The quadrupole moment Θ_zz of quartet GaSi from energy bounds alone

GaSi has a bond of 2.44 Å, with z pointing from Ga to Si. Ĥ is the Coulomb Hamiltonian of 7 electrons (38 more are frozen) in 8 orbitals: 10σ² 11σ² 12σ¹ 5π² of Hartree–Fock (ROHF) in cc-pVTZ, and the 3 virtual combinations closest to the STO-3G space. Its rounded integrals define a finite-basis problem, not the continuum one. Energies are in mEh, with totals counted from E(ROHF) = −2212.172 Eh. The spin-averaged Fock levels are 10σ −589 (65% on Si), 11σ −400 (69% on Ga), 12σ −135 (57% on Si), 5π −117 (80% on Si), 6π 150 (81% on Ga) and 13σ 369 (53% on Ga). Percentages are uncertified weights of orbitals on atoms and, below, of vectors in excitations i → a of the ROHF determinant (only the largest are listed).

ψ is the lowest of 352 ⁴A₂ states (in C₂v), and A is the quadrupole moment Θ_zz, ½Σq(3z² − r²) over all charges q, about the centre of nuclear charge (in ea₀²). Operators are projected on these states. Enclose ⟨A⟩ in ψ from the concavity of the lowest energy of Ĥ + λA, using a sharp floor under the second level and these trial states, found anew at each λ in fixed orbitals: configuration interaction truncated by excitation rank. Bounds are rounded outwards. Widths are taken from the printed bounds; other table entries, intermediate steps and diagnostics use unrounded values.

As exceptions, the worked example's bounds on ⟨A⟩, its δ, each λ* and ratios quoted in the text come from the printed numbers. The Ritz bound U is rounded up, and Temple's L down.

Shell by shell, ROHF gives 46.563 (nuclei and frozen electrons) − 2×5.601 (10σ) − 2×7.671 (11σ) − 12.600 (12σ) − 2×4.930 (5π) ≈ −2.44. A's spectrum lies between A₋ = −31.2 and A₊ = 36.5. With ψ as a trial state, the lowest ⁴A₂ level of Ĥ + λ(A + 2) obeys E₀(λ) ≤ E₀(0) + λ(⟨A⟩ + 2). So ⟨A⟩ is enclosed by a Ritz bound U ≥ E₀(0) and Temple's L = E − σ²/(β − E) ≤ E₀(±λ), where E and σ are a trial state's mean energy and spread. β is the second level (at λ = 0, 65% 11σ → 12σ) rounded down, and is proved by an untimed Cholesky factorization after lifting the lowest state. λ is in mEh per ea₀².

CISDT (220 functions) has U = −42.87. At λ = 5, L = −48.399 − 23.541²/(68 + 48.399) ≈ −53.2, so ⟨A⟩ ≥ −2 + (−53.16 + 42.87)/5 ≈ −4.1. At λ = −5, L = −52.636 − 27.280²/(81 + 52.636) ≈ −58.21, so ⟨A⟩ ≤ −2 + (−42.87 + 58.21)/5 ≈ 1.1.
λ | E | σ | β | L | ⟨A⟩
−20 | −160.00 | 42.5 | −106 | −193.39 | ≤ 5.6
−10 | −75.94 | 28.7 | 75 | −81.42 | ≤ 1.9
−5 | −52.64 | 27.3 | 81 | −58.21 | ≤ 1.1
−2 | −45.05 | 26.8 | 81 | −50.76 | ≤ 2.0
−1 | −43.67 | 26.6 | 80 | −49.38 | ≤ 4.6
0 | −42.88 | 26.3 | 79 | −48.55 | –
1 | −42.70 | 25.9 | 77 | −48.32 | ≥ −7.5
2 | −43.15 | 25.5 | 75 | −48.65 | ≥ −4.9
5 | −48.40 | 23.5 | 68 | −53.16 | ≥ −4.1
10 | −70.88 | 18.9 | 48 | −73.90 | ≥ −5.2
20 | −167.63 | 17.6 | −33 | −169.94 | ≥ −8.4

Summed over excited states, the uncertified curvature −E₀″(0) is χ = 2×4.18²/211 (51% 5π → 6π) + 2×3.98²/393 (24% 11σ 5π² → 12σ 6π²) + 2×3.56²/520 (28% 11σ → 13σ) + 2×4.17²/555 (28% 11σ → 13σ) + … ≈ 0.608. If the uncertainty δ = U − L(0) = 5.68 and χ stayed constant, ±λ would give a width of 2δ/λ + χλ, which is least, 5.3, at λ* = √(11.36/0.608) ≈ 4.3. Of the actual 5.2, rounding aside, about 59% comes from curvature, 37% from the errors of L and the rest from the error of U.

For each trial space, trying round λ in a range set by λ*, the excitation gap and A's spread, and with the width in units of 0.938, the distance from ROHF's −2.438 to the uncertified true −1.500:
trial | dimension | ms each | δ | λ* | best λ tried | lower | upper | width
ROHF | 1 | <0.1 | 390 | 36 | ±10 | A₋ | A₊ | 72
CIS | 14 | 0.4 | 300 | 31 | 20, −10 | −21 | 27 | 51
CISD | 83 | 0.9 | 19 | 7.9 | 5, −10 | −8 | 5 | 14
CISDT | 220 | 3 | 5.7 | 4.3 | ±5 | −4.1 | 1.1 | 5.5
CISDTQ | 330 | 8 | 0.054 | 0.42 | ±0.5 | −1.77 | −1.24 | 0.57

From CISDT to CISDTQ, δ shrinks 110-fold and the width 9.8-fold. The ROHF value, −2.438, is first excluded by CISDTQ, and that proves that correlation in this space raises ⟨A⟩ by 0.66 to 1.20 ea₀². ⟨A⟩ is negative, as CISDTQ is the first to prove. Of the uncertified shift, 0.938, changes of occupation (chiefly 10σ −0.023, 11σ −0.071, 5π −0.025, 6π +0.080 and 13σ +0.022) supply 0.227. The other 0.711 is off-diagonal, A_pq times the density matrix, with its largest terms from 5π–6π (4×3.62×0.0492 ≈ 0.71), 10σ–12σ (2×6.47×0.0385 ≈ 0.50) and 11σ–12σ (2×2.97×(−0.0661) ≈ −0.39).

Varying Ga–Si, with new orbitals but λ kept near its best value above, CISDTQ gives:
Ga–Si | ROHF value | β − U | δ | λ | lower | upper
2.10 Å | −3.07 | 119 | 0.045 | ±0.5 | −2.53 | −2.15
2.44 Å | −2.44 | 122 | 0.054 | ±0.5 | −1.77 | −1.24
2.90 Å | −3.1 | 124 | 0.082 | ±0.5 | −2.05 | −1.20
3.30 Å | −4.2 | 105 | 0.10 | ±0.5 | −3.1 | −1.9
3.90 Å | −4.18 | 93 | 0.040 | ±0.2 | −3.72 | −2.92